H₅⁴⁺ as an irregular planar cluster, lowest π state: a lower bound from the local energy, built term by term

An electron moves around these fixed nuclei, with positions (x, y, z) in bohr:
  1: charge 1 at (−1.1, −1, 0)
  2: charge 1 at (0.8, −0.8, 0)
  3: charge 1 at (0.2, 1, 0)
  4: charge 1 at (−2.1, 0.5, 0)
  5: charge 1 at (2.2, 0.2, 0)
E is the lowest level that is odd in z. In atomic units, without the constant repulsion between the nuclei, H = −∇²/2 + V, where V is the sum over the nuclei of −(charge)/(distance from the nucleus). The lowest such state is χ = z times a positive function, as it has no nodes beyond those that its symmetry forces. Since ∇²χ = 0, ∇²(χf) = χΔf, where Δf = ∇²f + 2∇χ·∇f/χ.
A variational calculation with many Gaussians gives E ≈ −1.5435 (computed). The task is to prove a lower bound without a basis set.

Terms that are alike share a coefficient, and are written as sums:
  Σ is over all the nuclei
  Σ_A is over nucleus 1
  Σ_B is over nucleus 2
  Σ_C is over nucleus 3
  Σ_D is over nucleus 4
  Σ_F is over nucleus 5
  Σ_L is over the pair (1, 4), 1.8 apart
  Σ_M is over the pair (1, 2), 1.9 apart
  Σ_T is over the triple (2, 3, 5)
  Σ_U is over the triple (1, 2, 3)
Inside a sum, a, b and d are the electron's distances from the first, second and third nucleus. So |∇a| = 1 and Δa = 4/a, and c = ∇a·∇b is the cosine of the angle between the directions to the two nuclei. Also r² = x² + y² + z².

The local energy of φ = χ exp(−S) is
  W = Hφ/φ = V + ΔS/2 − |∇S|²/2.
For any state ψ of this symmetry, integration by parts gives ⟨ψ|H − W|ψ⟩ = ∫|∇ψ − ψ∇φ/φ|²/2 ≥ 0, so E ≥ inf W (Barta's inequality). Here S must be finite inside the region. It may have cusps, but no kink across a surface, which would add a delta function to W. W is concave in the coefficients of S, so optimizing them is a convex problem with one constraint for each configuration, and only a few constraints are active. Adding a multiple of f to S changes W at the rate Δf/2 − ∇S·∇f. It can raise the best bound by at most its coefficient times the sum of these rates, weighted by the active constraints' Lagrange multipliers. Limits are for ε → 0⁺. Where W diverges, the constraint is that its leading coefficient is not negative, and the rates are those of that coefficient. The rates use the printed coefficients. Multipliers and optimized values are only computed. The multipliers add up to 1, apart from those where W diverges, and negligible ones are left out. “Proved” means that W ≥ the bound was verified for all configurations by interval arithmetic on boxes, with 1/r as a coordinate far away, and with each pole bounded through its coefficient. Proved bounds are rounded down, and the gaps and their percentages come from the bounds and E as printed.

Start with S = α Σ_A(a) + β Σ_B(a) + γ Σ_C(a) + δ Σ_D(a) + η Σ_F(a), a product of orbitals on all the nuclei. W's poles at the nuclei must not be negative, so α ≥ 1/2, β ≥ 1/2, γ ≥ 1/2, δ ≥ 1/2 and η ≥ 1/2. But far away all the ∇a are parallel, so |∇S|² tends to at least 25/4, and the best bound is only −25/8. S needs each cusp only near its own nucleus.

Each new term comes from a scan of simple ones, with additive constants sized from the variational calculation. Every candidate in turn is added, with all the coefficients roughly optimized, and one is picked by how close its bound comes to the computed E, with a penalty for a long formula. The other candidates shown are sampled afterwards, favouring those that gain, but leaving out any that beat it or nearly tie. Pairs of the candidates shown are tried too, though some may be skipped. A pair is kept only if it looks clearly better than those tried that include the term picked and have no tiny coefficient. The search also tries dropping a term that it added earlier, or changing any additive constant in it. These tries are reported only when they are adopted.

Round 1. About 380 candidates are tried for a term ζf, including these:
  f = ln(Σ(1/(10 + a)⁴)), for which, with m for the sum, ∇m = Σ((−4/(10 + a)⁵)∇a), Δm = Σ(20/(10 + a)⁶ − 16/(a(10 + a)⁵)) and Δf = Δm/m − |∇m|²/m².
  f = ln(Σ(exp(−0.5a))), for which, with m for the sum, ∇m = Σ((−0.5 exp(−0.5a))∇a), Δm = Σ((0.25 − 2/a) exp(−0.5a)) and Δf = Δm/m − |∇m|²/m².
  f = Σ_L((a − b)²), Δf = Σ_L(20 − 8a/b − 8b/a − 4c).
  f = Σ_U(abd/(a + b + d)²).
With all the coefficients optimized again:
  f | best ζ | bound
  ln(Σ(1/(10 + a)⁴)) | −3.7 | −1.609
  ln(Σ(exp(−0.5a))) | −2.0 | −1.577
  Σ_L((a − b)²) | −0.067 | −2.492
  Σ_U(abd/(a + b + d)²) | 2.1 | −1.792
Keep ln(Σ(exp(−0.5a))), so that S = α Σ_A(a) + β Σ_B(a) + γ Σ_C(a) + δ Σ_D(a) + η Σ_F(a) + ζ ln(Σ(exp(−0.5a))).
With ζ = −1.96, η = 0.06, δ = 0.04, γ = 0.15, β = 0.14 and α = 0.13, E ≥ −1.579 is proved, which leaves a gap of 0.036 to the computed E.
At the optimum, the active constraints are:
  (1) (0.2, 0.4, 1.6), 1.7 from nucleus 3: multiplier 0.67
  (2) (1.4, −1.6, 0), 1.0 from nucleus 2: multiplier 0.14
  (3) (−2.12, −1.24, 0), 1.0 from nucleus 1: multiplier 0.14
  (4) (0.2, 2.1, 0), 1.1 from nucleus 3: multiplier 0.05

Round 2. About 290 candidates are tried for a term κf, including these:
  f = √(10 + r²), Δf = 5/√(10 + r²) − r²/((10 + r²)√(10 + r²)).
  f = Σ_T(1/(a + b + d)).
  f = ln(Σ(a)), for which, with m for the sum, ∇m = Σ((1)∇a), Δm = Σ(4/a) and Δf = Δm/m − |∇m|²/m².
  f = x²/(3 + r²)², Δf = 2/(3 + r²)² − 36x²/(3 + r²)³ + 24r²x²/(3 + r²)⁴.
With all the coefficients optimized again:
  f | rates at (1), (2), (3), (4) | weighted sum | best κ | bound
  √(10 + r²) | 0.14, −0.088, −0.22, −0.11 | 0.045 | 0.49 | −1.557
  Σ_T(1/(a + b + d)) | 0.019, 0.022, 0.024, 0.031 | 0.021 | 0.28 | −1.572
  ln(Σ(a)) | −0.025, −0.080, −0.12, −0.13 | −0.051 | −0.48 | −1.560
  x²/(3 + r²)² | 0.029, −0.017, −0.028, 0.018 | 0.014 | 0.42 | −1.574
Keep √(10 + r²), so that S = α Σ_A(a) + β Σ_B(a) + γ Σ_C(a) + δ Σ_D(a) + η Σ_F(a) + ζ ln(Σ(exp(−0.5a))) + κ√(10 + r²).
With κ = 0.5, ζ = −2.56, η = −0.06, δ = −0.07, γ = 0.017, β = 0.025 and α = −0.007, E ≥ −1.5578 is proved, which leaves a gap of 0.014.
At the optimum, the active constraints are:
  (1) (0.71, 0.08, 1.17), 1.5 from nucleus 2: multiplier 0.54
  (2) (−2.5, −1.5, 0), 1.5 from nucleus 1: multiplier 0.29
  (3) (0.4, 3.5, 0), 2.5 from nucleus 3: multiplier 0.12
  (4) (−0.7, 0.1, 0.8), 1.4 from nucleus 1: multiplier 0.05

Round 3. About 280 candidates are tried for a term νf, including these:
  f = Σ_T(abd/(a + b + d)²).
  f = Σ_F(a²/(5 + a)), Δf = Σ_F(10/(5 + a) − 8a/(5 + a)² + 2a²/(5 + a)³).
  f = ln(Σ(1/(5 + a²))), for which, with m for the sum, ∇m = Σ((−2a/(5 + a²)²)∇a), Δm = Σ(8a²/(5 + a²)³ − 10/(5 + a²)²) and Δf = Δm/m − |∇m|²/m².
  f = ln(Σ(1/(1 + a)⁴)), for which, with m for the sum, ∇m = Σ((−4/(1 + a)⁵)∇a), Δm = Σ(20/(1 + a)⁶ − 16/(a(1 + a)⁵)) and Δf = Δm/m − |∇m|²/m².
With all the coefficients optimized again:
  f | rates at (1), (2), (3), (4) | weighted sum | best ν | bound
  Σ_T(abd/(a + b + d)²) | 0.017, −0.095, −0.094, 0.058 | −0.027 | −0.12 | −1.5545
  Σ_F(a²/(5 + a)) | 0.39, −0.69, −0.44, 0.15 | −0.035 | −0.034 | −1.5563
  ln(Σ(1/(5 + a²))) | −0.16, 0.13, 0.34, −0.30 | −0.023 | −0.19 | −1.5537
  ln(Σ(1/(1 + a)⁴)) | 0.065, 0.59, 0.90, −0.21 | 0.30 | 0.017 | −1.5529
Keep ln(Σ(1/(1 + a)⁴)), so that S = α Σ_A(a) + β Σ_B(a) + γ Σ_C(a) + δ Σ_D(a) + η Σ_F(a) + ζ ln(Σ(exp(−0.5a))) + κ√(10 + r²) + ν ln(Σ(1/(1 + a)⁴)).
With ν = 0.017, κ = 0.45, ζ = −2.55, η = −0.047, δ = −0.06, γ = 0.024, β = 0.035 and α = 0.009, E ≥ −1.5534 is proved, which leaves a gap of 0.0099.
At the optimum, the active constraints with the largest multipliers are:
  (1) (0.3, 0.4, 1.4), 1.5 from nucleus 3: multiplier 0.356
  (2) (0.82, −0.2, 1.05), 1.2 from nucleus 2: multiplier 0.24
  (3) (0.1, 0.5, 3.6), 3.6 from nucleus 3: multiplier 0.18
  (4) (−2, −1.2, 0), 0.92 from nucleus 1: multiplier 0.15

Round 4. About 270 candidates are tried for a term τf, including these:
  f = (x³ − 3xy²)/(1 + r²)², Δf = −44x³/(1 + r²)³ + 132xy²/(1 + r²)³ + 24r²x³/(1 + r²)⁴ − 72r²xy²/(1 + r²)⁴.
  f = Σ_M(b/(2 + a)), Δf = Σ_M(4/(b(2 + a)) − 4b/(a(2 + a)²) − 2c/(2 + a)² + 2b/(2 + a)³).
  f = y/(3 + r²)², Δf = 24r²y/(3 + r²)⁴ − 28y/(3 + r²)³.
  f = Σ_M((a − b)²), Δf = Σ_M(20 − 8a/b − 8b/a − 4c).
With all the coefficients optimized again:
  f | best τ | bound
  (x³ − 3xy²)/(1 + r²)² | no gain (meaning under about 1% of what is left to gain)
  Σ_M(b/(2 + a)) | −0.062 | −1.5516
  y/(3 + r²)² | no gain
  Σ_M((a − b)²) | −0.0043 | −1.5507
Keep Σ_M((a − b)²), so that S = α Σ_A(a) + β Σ_B(a) + γ Σ_C(a) + δ Σ_D(a) + η Σ_F(a) + ζ ln(Σ(exp(−0.5a))) + κ√(10 + r²) + ν ln(Σ(1/(1 + a)⁴)) + τ Σ_M((a − b)²).
With τ = −0.0043, ν = 0.014, κ = 0.47, ζ = −2.46, η = −0.045, δ = −0.05, γ = 0.033, β = 0.042 and α = 0.0055, E ≥ −1.5508 is proved, which leaves a gap of 0.0073.

So far, S = 0.0055 Σ_A(a) + 0.042 Σ_B(a) + 0.033 Σ_C(a) − 0.05 Σ_D(a) − 0.045 Σ_F(a) − 2.46 ln(Σ(exp(−0.5a))) + 0.47√(10 + r²) + 0.014 ln(Σ(1/(1 + a)⁴)) − 0.0043 Σ_M((a − b)²)
gives E ≥ −1.5508. The gap is 0.47% of the binding energy, −E.

The search went further. Those steps are left out, as each gained little or was not proved, but they did lead to a better bound. The best one proved is E ≥ −1.5502, which leaves a gap of 0.0067, and comes from
  S = 0.017 Σ_A(a) + 0.0518 Σ_B(a) + 0.0451 Σ_C(a) − 0.044 Σ_D(a) − 0.0397 Σ_F(a) − 2.343 ln(Σ(exp(−0.5a))) + 0.48√(10 + r²) + 0.008 ln(Σ(1/(1 + a)⁴)) − 0.0075 Σ_M((a − b)²) − 0.005y²/√(10 + r²).